Zero-point isotope shift between ²⁷Al¹⁰B and ²⁷Al¹¹B

The ³Σ⁻ state of ²⁷Al¹⁰B, not rotating and with electron spin ignored, is modelled in cm⁻¹ on the whole line by

H = −5.19383 d²/dx² + V, V = 17750y² + 100y³ + 100y⁴ − 400y⁵, y = 1 − e⁻ˣ < 1.

Here x = 1.5(r − 2.045) for a bond length r in Å, and the reduced mass 7.30283 u gives the kinetic coefficient K = 5.19383. V was fitted to B3LYP/def2-TZVPP energies from 1.76 to 2.58 Å (rms error 4 cm⁻¹ about its unrounded minimum) and made to keep a single well outside that range; the rounded numbers define H.

For ²⁷Al¹¹B (reduced mass 7.81894 u) V is the same and K = 4.851. With E(K) the lowest eigenvalue, bound Δ = E(5.19383) − E(4.851), and the rms spread of r in ²⁷Al¹⁰B. All claims are about this model, not about experiment.

Bounds, including derived ones and any figure marked "at least", are rounded outwards (lower ones down, upper ones up). Percentages of Δ come from the printed bounds, and ⟨V⟩ is the printed upper bound less the kinetic energy.

Sturm's theorem gives V ≥ 17550y², a Morse curve, so at each K used below

E(K) ≥ √(17550K) − K/4.

This is 300.61 for ²⁷Al¹⁰B and 290.56 for ²⁷Al¹¹B. The state exp(−px − be⁻ˣ) has kinetic energy Kp/2. For ²⁷Al¹⁰B, p = 58 and b = 58.5 give 150.621070 and ⟨V⟩ ≈ 151.739734, so E ≤ 302.360804, with energy variance 0.1127. For ²⁷Al¹¹B, p = 60 and b = 60.5 give 145.530000 and ⟨V⟩ ≈ 146.722541, so E ≤ 292.252541, with energy variance 0.04854. From V ≥ 17500y², the next levels are at least 892.7 and 863.1. Temple's inequality subtracts 0.1127/590.34 and 0.04854/570.85, leaving the lower bounds 302.360612 and 292.252455.

Subtracting gives 8.3 ≤ Δ ≤ 11.9 with the Morse bound. But H is linear in K, so E(K) is concave, and the slope Δ/0.34283 lies between those of chords reaching a distance h further out on either side, to fictitious masses. Errors in E are then multiplied by 0.34283/h, while curvature costs more as h grows. With h = 0.7, the Morse formula gives E(5.89383) ≥ 320.14 and E(4.151) ≥ 268.86, so

(320.14 − 302.360804)/0.7 ≤ Δ/0.34283 ≤ (292.252541 − 268.86)/0.7, or 8.7 ≤ Δ ≤ 11.5.

The table repeats this with three grades of bound on E, each also calculated at the fictitious masses. The last multiplies the trial state by a sextic in y (4 ms per mass), which gives [302.3606989, 302.3606990] and [292.2524753, 292.2524754] for the two real ones.

Δ from | Morse | Temple | Temple, 7 functions
subtraction | [8.3, 11.9] | [10.10807, 10.10835] | [10.1082235, 10.1082237]
h = 2 | [8.7, 11.9] | [9.1, 11.7] | [9.1, 11.7]
h = 0.7 | [8.7, 11.5] | [9.6, 10.7] | [9.6, 10.7]
h = 0.2 | [6.7, 13.3] | [9.84, 10.40] | [9.84, 10.40]
h = 0.05 | [−3, 22] | [9.91, 10.32] | [9.91, 10.32]
h = 0.01 | [−51, 69] | [9.92, 10.30] | [9.93, 10.30]

With the Morse bound, chords at h = 0.7 narrow the width from 36% of Δ to 28%. With Temple's, subtraction (0.0028% of Δ) beats the best chords (3.8%, at h = 0.01). With 7 functions, subtraction (2.0×10⁻⁶% of Δ) beats the best chords (3.7%, at h = 0.01). The table's best ends give 10.1082235 ≤ Δ ≤ 10.1082237 cm⁻¹. The harmonic rule √17750·(√5.19383 − √4.851) = 10.19190 is too high by at least 0.083; less the Morse term 0.34283/4 it is 10.10619, too low by at least 0.0020.

The slope dE/dK is ⟨−d²/dx²⟩. Chords to K = 5.19383 ± 0.005, with 11 functions, put it between 28.9786 and 28.9928, so Heisenberg's inequality gives Var x ≥ 1/(4·28.9928). In the other direction, the sum rule Σₙ(Eₙ − E₀)|x₀ₙ|² = 5.19383 gives Var x ≤ 5.19383/(E₁ − E₀). From V ≥ 17500y², E₂ ≥ 1474, and Lehmann's method with 10 functions proves E₁ − E₀ ≥ 597.031. Dividing by the scale 1.5 Å⁻¹, the rms spread of r in ²⁷Al¹⁰B lies in [6.190, 6.219] pm. A grid solution has 6.205 pm, with 0.86% of the sum rule beyond n = 1 (both uncertified). The harmonic value 6.1655 pm is too low by at least 0.024 pm.

Gaps and ratios use the printed bounds unless stated. Intermediate decimals and uncertified values are each rounded from full precision.